Ground-space overlaps and the gap of a 4-state chain with a matrix-product ground state

On an infinite chain with the states |0⟩, |1⟩, |2⟩, |3⟩, Ω has amplitudes ⋯A(s₁)A(s₂)⋯, where
A(0) = [[1,−1], [−1,−1]]
A(1) = [[2,−1], [2,0]]
A(2) = [[0,0], [2,1]]
A(3) = [[1,2], [1,2]]
In H = Σhᵢ, each h projects 2 adjacent sites on the kernel of their density matrix in Ω. Bound the bulk gap Δ.

All bounds are rounded outwards (lower ones down, upper ones up). Percentages come from the printed bounds.

The entries of A(s₁)A(s₂) give the 2-site states that occur in Ω:
(1,1): 2|00⟩ − 2|02⟩ + 3|10⟩ + 2|11⟩ − 2|12⟩ + |13⟩ − |30⟩ + 6|31⟩ + 4|32⟩ + 3|33⟩
(1,2): −|01⟩ − |02⟩ − |10⟩ − 2|11⟩ − |12⟩ + 2|13⟩ − 3|30⟩ − |31⟩ + 2|32⟩ + 6|33⟩
(2,1): −4|01⟩ − 2|02⟩ − 2|03⟩ + 2|10⟩ + 4|11⟩ + 2|13⟩ + |20⟩ + 6|21⟩ + 2|22⟩ + 3|23⟩ − |30⟩ + 6|31⟩ + 4|32⟩ + 3|33⟩
(2,2): 2|00⟩ + |01⟩ − |02⟩ − 4|03⟩ − 2|10⟩ − 2|11⟩ + 4|13⟩ − 3|20⟩ − 2|21⟩ + |22⟩ + 6|23⟩ − 3|30⟩ − |31⟩ + 2|32⟩ + 6|33⟩
They span 4 of 16 dimensions. Products of length 1 span all 2×2 matrices and 2 sites have exactly 4 zero-energy states. So on any longer stretch those differ only by their end indices, and Ω is the infinite chain's only one.

Lower bounds. Let εₘ be the least nonzero level of m consecutive terms with open ends. Terms more than 1 apart commute, so their products are ≥ 0, and ‖h‖ ≤ 1. Squaring the block and adding its translates, as Knabe did, then gives Δ ≥ (mεₘ − 1)/(m − 1). Gosset and Mozgunov's weights j(m + 1 − j) on the terms give (25/21)(ε₄ − 1/5) at m = 4. A semidefinite program also finds a γ for which H² − γH splits into positive m-term pieces and positive distant products, so Δ ≥ γ.
m | largest matrix | εₘ ≥ | Knabe | Gosset–Mozgunov | unknowns in the program | γ | seconds
2 | 64 | 0.4318 | none | none | 78 | 0.131 | 0.07
3 | 256 | 0.3813 | 0.0719 | 0.112 | 1830 | 0.3002 | 5
4 | 1024 | 0.3551 | 0.140 | 0.184 | – | not run | 1

The transfer map E(X) = ΣA(s)XA(s)ᵀ is [[6,−1,−1,6], [4,1,1,5], [4,1,1,5], [10,5,5,6]] on X₁₁,X₁₂,X₂₁,X₂₂. From x(x − 16)(x² + 2x − 10) = 0 its top eigenvalue is λ = 16, with left eigenvector L = [[45,10], [10,37]] and right R = [[1,1], [1,2]]. The next in modulus is −4.317, so the correlation length is 0.763.

Inner products of n-site ground states are entries of Eⁿ:
E²: [[88,22,22,62], [82,23,23,64], [82,23,23,64], [160,30,30,146]]
E³: [[1324,266,266,1120], [1316,284,284,1106], [1316,284,284,1106], [2660,630,630,2136]]
E⁴: [[21272,4808,4808,17324], [21228,4782,4782,17372], [21228,4782,4782,17372], [42360,9280,9280,35076]]
They fix δ = ‖G_XY G_YZ − G_XYZ‖, where G projects on the zero-energy states of adjacent stretches X, Y, Z. Following Fannes, Nachtergaele and Werner, cover the chain by blocks XY of m terms, s = |X| = |Z| sites apart. Each is at least εₘ(1 − G), and those projectors add up to an operator with gap at least 1 − 2δ. Averaging over the s placements gives Δ ≥ (s/m)εₘ(1 − 2δ):
2+1+2 sites: δ ≤ 0.559, no bound
2+2+2 sites: δ ≤ 0.133, Δ ≥ (2/3)·0.3813·0.734 ≥ 0.186
3+2+3 sites: δ ≤ 0.126, Δ ≥ (3/4)·0.3551·0.748 ≥ 0.199
Nachtergaele's martingale method instead sorts an excitation by the leftmost site Z at which it leaves the ground space. If YZ has n sites and m terms, X is infinite and δ√n < 1, then Δ ≥ εₘ(1 − δ√n)²/m:
∞+2+1 sites: δ ≤ 0.131, δ√3 ≤ 0.227, Δ ≥ 0.4318·0.773²/2 ≥ 0.129
∞+3+1 sites: δ ≤ 0.0374, δ√4 ≤ 0.075, Δ ≥ 0.3813·0.925²/3 ≥ 0.108
∞+4+1 sites: δ ≤ 0.00977, δ√5 ≤ 0.022, Δ ≥ 0.3551·0.978²/4 ≥ 0.0849

One site has density matrix [[250,−113,−269,−486], [−113,278,242,337], [−269,242,370,517], [−486,337,517,1326]]/2224. A single mode Σₓe^(ikx)(Oₓ − ⟨O⟩)Ω is orthogonal to Ω, so Δ is at most its energy f/S, where f and S are the Fourier sums over all x of ⟨O₀†HOₓ⟩ and of the connected Cₓ = ⟨O₀†Oₓ⟩. Cₓ and S come from unrounded values. The 9 best distinct bounds from the |s⟩⟨t|, with k the best multiple of π/2 or π/3 for each O:
O | ⟨O⟩ | C₀, C₁, C₂ | f | k | S | Δ ≤
|1⟩⟨0| | −0.0508 | 0.110, −0.00733, 0.00224 | 0.1446 − 0.003711 cos k | π | 0.1303 | 1.14
|1⟩⟨1| | 1/8 | 7/64, 0, 0 | 0.1456 − 0.008003 cos k | 0 | 7/64 | 1.26
|1⟩⟨3| | 0.152 | 0.573, 0.0315, −0.000649 | 0.636 + 0.116 cos k | π | 0.509 | 1.03
|2⟩⟨0| | −0.121 | 0.0978, −0.00274, 0.000790 | 0.1418 + 0.01323 cos k | π | 0.1055 | 1.22
|2⟩⟨2| | 0.166 | 0.139, −0.0173, 0.00482 | 0.183 + 0.00973 cos k | π | 0.186 | 0.932
|3⟩⟨0| | −0.219 | 0.0647, −0.000204, 0.00259 | 0.0776 + 0.00247 cos k | π | 0.0703 | 1.07
|3⟩⟨1| | 0.152 | 0.102, 0.0315, −0.000649 | 0.1096 + 0.06996 cos k | 2π/3 | 0.07132 | 1.05
|3⟩⟨2| | 0.232 | 0.112, 0.0331, 0.00226 | 0.1311 + 0.05292 cos k | 0 | 0.1836 | 1.01
|3⟩⟨3| | 0.596 | 0.241, −0.0201, 0.0125 | 0.260 + 0.0195 cos k | π | 0.313 | 0.769
Optimizing a plane wave of one tensor that replaces the A's on 1, 2, 3, 4 sites (12, 48, 192, 768 parameters, 5 s) gives Δ ≤ 0.317, 0.3050, 0.3049, 0.3049 at k = π.

So 0.3002 ≤ Δ ≤ 0.3049, a width of 1.5% of the upper bound. Overlapping blocks reach 65% of the upper bound, and the martingale method 42%.